Ground-state positivity for a multi-spin Ising model in a transverse field on a tetrahedron

Each site has a spin ½ with Pauli matrices X, Y, Z, and a string is a product of these. Without a trial state, bound ⟨O⟩ from below in every ground state, for
  (a) H = Z₁Z₂Z₃ + Z₁Z₂Z₄ + Z₁Z₃Z₄ + Z₂Z₃Z₄ − X₁ − X₂ − X₃ − X₄
    O = X₃
  (b) H = −Z₁Z₂Z₃ − Z₁Z₂Z₄ − Z₁Z₃Z₄ − Z₂Z₃Z₄ − 3X₁ − 3X₂ − 3X₃ − 3X₄
    O = X₂

Lower bounds are rounded down. Percentages come from the rounded numbers as printed.

(a) No operator A can lower a ground state's energy E₀, so ⟨A†[H, A]⟩ = ⟨A†(H − E₀)A⟩ ≥ 0. Write Re for the Hermitian part. Squares have nonnegative means in any state. Take
  A₁ = 3Z₃ − iY₃
    [H, A₁] = −2Z₁Z₂X₃ − 2Z₁X₃Z₄ − 2Z₂X₃Z₄ + 6iY₃ − 2Z₃
    Re(A₁†[H, A₁]) = −12 − 2Z₁Z₂Z₃ − 2Z₁Z₃Z₄ − 2Z₂Z₃Z₄ + 20X₃
  A₂ = 5Z₃ − 2iY₃ + 2Z₁Z₂ + Z₁Z₄ + 2Z₂Z₄
    A₂†A₂ = 38 − 20X₃ + 20Z₁Z₂Z₃ + 10Z₁Z₃Z₄ + 20Z₂Z₃Z₄ + 4Z₂Z₄ + 8Z₁Z₄ + 4Z₁Z₂
Let W = 10Re(A₁†[H, A₁]) + A₂†A₂, and compare it with O term by term:
operator | coefficient in W | in 180·O
X₃ | 10·20 − 20 = 180 | 180
Z₁Z₂Z₃ | 10·(−2) + 20 = 0 | 0
Z₁Z₃Z₄ | 10·(−2) + 10 = −10 | 0
Z₂Z₃Z₄ | 10·(−2) + 20 = 0 | 0
Z₂Z₄ | 4 | 0
Z₁Z₄ | 8 | 0
Z₁Z₂ | 4 | 0
1 | 10·(−12) + 38 = −82 | 0
So 180·O = W + 82 + 10Z₁Z₃Z₄ − 4Z₂Z₄ − 8Z₁Z₄ − 4Z₁Z₂. As ⟨W⟩ ≥ 0 and no string's mean exceeds 1 in size, ⟨O⟩ ≥ (82 − 10 − 4 − 8 − 4)/180 = 14/45 ≥ 0.3111.

Numerically (uncertified) the mean is 0.612, of which the bound proves 51%.

(b) Take
  A₁ = 4Z₂ − 3iY₂
    [H, A₁] = 6Z₁X₂Z₃ + 6Z₁X₂Z₄ + 6X₂Z₃Z₄ + 24iY₂ − 18Z₂
    Re(A₁†[H, A₁]) = −144 + 18Z₁Z₂Z₃ + 18Z₁Z₂Z₄ + 18Z₂Z₃Z₄ + 150X₂
  A₂ = 9Y₂ + 6iZ₂ − 2iZ₁X₂Z₃ − 2iZ₁X₂Z₄ − 2iX₂Z₃Z₄
    A₂†A₂ = 129 − 108X₂ − 36Z₁Z₂Z₃ − 36Z₁Z₂Z₄ − 36Z₂Z₃Z₄ + 8Z₃Z₄ + 8Z₁Z₄ + 8Z₁Z₃
Let W = 2Re(A₁†[H, A₁]) + A₂†A₂:
operator | in W | in 192·O
X₂ | 2·150 − 108 = 192 | 192
Z₁Z₂Z₃ | 2·18 − 36 = 0 | 0
Z₁Z₂Z₄ | 2·18 − 36 = 0 | 0
Z₂Z₃Z₄ | 2·18 − 36 = 0 | 0
Z₃Z₄ | 8 | 0
Z₁Z₄ | 8 | 0
Z₁Z₃ | 8 | 0
1 | 2·(−144) + 129 = −159 | 0
So 192·O = W + 159 − 8Z₃Z₄ − 8Z₁Z₄ − 8Z₁Z₃. Thus ⟨O⟩ ≥ (159 − 8 − 8 − 8)/192 = 45/64 ≥ 0.7031.

Numerically the mean is 0.980, of which the bound proves 72%.